Lower bounds from spin-reflection positivity for a wheel with 6 spokes in the attractive Hubbard model

The seven sites have one orbital each, and the 12 bonds are 1–2–…–7, 1–6, 1–7, 2–7, 3–7, 4–7 and 5–7. The Hamiltonian is H = −t Σ hᵢⱼ + U Σ nᵢ↑nᵢ↓, where hᵢⱼ = Σσ (c†ᵢσ cⱼσ + h.c.) hops along a bond. Here t = −1 and U = −3, so energies are in units of |t|.

E(N) is the lowest energy of this finite lattice model with N electrons. We certify E(8) and its even neighbours.

Bounds are rounded outwards (lower ones down, upper ones up), unless marked ≈. Differences and percentages come from the printed numbers, and errors marked < are rounded up.

Every multiplet of 8 electrons has a state with four of each spin. Its amplitudes form a 35×35 matrix W, indexed by the up and down occupations a and b. H acts as L(W) = TW + WT + D∘W, where T is the one-body operator for four spinless fermions, ∘ multiplies entries and D(a, b) = −3a·b. So D is minus a Gram matrix.

Replacing a Hermitian W by |W| can't raise that term and changes no other, so some lowest state has W₀ ⪰ 0 (Lieb). If W ≻ 0 and L(W) ⪰ eW, then E(8) tr(W₀W) = tr(W₀L(W)) ≥ e tr(W₀W). This matrix form of Barta's bound needs only 35×35 factorizations for 1,225 amplitudes. The one-electron levels are −2, −1.646, −1 (twice), 1 (twice) and 3.646. W = 1 has L(W) = 2T − 12, so the lowest four give e ≈ 2×(−5.646) − 12 = −23.292. The best determinant found gives −18.25589 and a converged Lanczos vector −19.04811. Errors below are measured from the latter, as shares of the correlation energy between the two, 0.79222.

The matrix exp(−βT) is a number-projected BCS state, and multiplying its entries by exp(−gD), a Gutzwiller factor, keeps it positive. With tr W² = 1 and δ = 10⁻⁷ added to the diagonal, the largest e and the Rayleigh quotient bracket E(8) (a dash is below −100):

β | g = 0 | g = 0.05 | g = 0.1 | g = 0.2 | g = 0.3
0.3 | [−20.3, −17.4] | [−20.5, −17.0] | [−20.8, −16.6] | [−21.2, −15.7] | [−21.6, −14.9]
0.5 | [−27.7, −18.40] | [−19.68, −18.26] | [−19.92, −17.9] | [−20.5, −17.1] | [−20.9, −16.2]
0.7 | [−72, −18.68] | [−22.9, −18.74] | [−19.47, −18.64] | [−19.96, −18.0] | [−20.5, −17.1]
1.5 | [–, −18.40] | [−44, −18.76] | [−24.6, −18.960] | [−21.3, −18.88] | [−21.3, −18.26]
3 | [–, −18.20] | [−59, −18.60] | [−39, −18.85] | [−34, −18.88] | [−31, −18.37]
10 | [–, −18.19] | [–, −18.59] | [–, −18.84] | [–, −18.87] | [–, −18.37]

The best lower bound here, at β = 0.7 and g = 0.1, errs by 53%, and the best upper bound, at β = 1.5 and g = 0.1, by 11%. The latter state's own lower bound is worse than that of W = 1. Lanczos vectors grown from W = 1 needn't be positive, so δ is tuned for their lower bounds.

steps | least eigenvalue of W | δ | E(8) ≥ | error | E(8) ≤ | error
4 | −0.01 | 0.1 | −19.75 | 89% | −18.439 | 77%
8 | 0.002 | 0.03 | −19.27 | 28% | −19.0451 | 0.38%
12 | 0.002 | 0.001 | −19.068 | 2.5% | −19.04810 | 0.0013%
16 | 0.002 | 3×10⁻⁵ | −19.04874 | 0.080% | −19.04811 | <0.002%

After 34 Lanczos steps, W's eigenvalues begin 0.918, 0.262, 0.141, 0.141 and 0.120. With δ = 10⁻⁷ it proves −19.04812 ≤ E(8) ≤ −19.04811, in <0.01 s. Other sectors go the same way.

N | size of W | free electrons | E(N) ≥ | E(N) ≤ | E(N) − E(N − 2)
2 | 7 | −4.000 | −5.2623 | −5.2621 | –
4 | 21 | −7.292 | −10.4042 | −10.4041 | [−5.1421, −5.1418]
6 | 35 | −9.292 | −14.8737 | −14.8735 | [−4.4696, −4.4693]
8 | 35 | −11.292 | −19.0482 | −19.0481 | [−4.1747, −4.1744]
10 | 21 | −9.292 | −21.1447 | −21.1446 | [−2.0966, −2.0964]
12 | 7 | −7.292 | −23.0235 | −23.0234 | [−1.8789, −1.8787]

So at N = 8 the next pair costs 2.0778 to 2.0783 more than the last, against 4.000 for free electrons.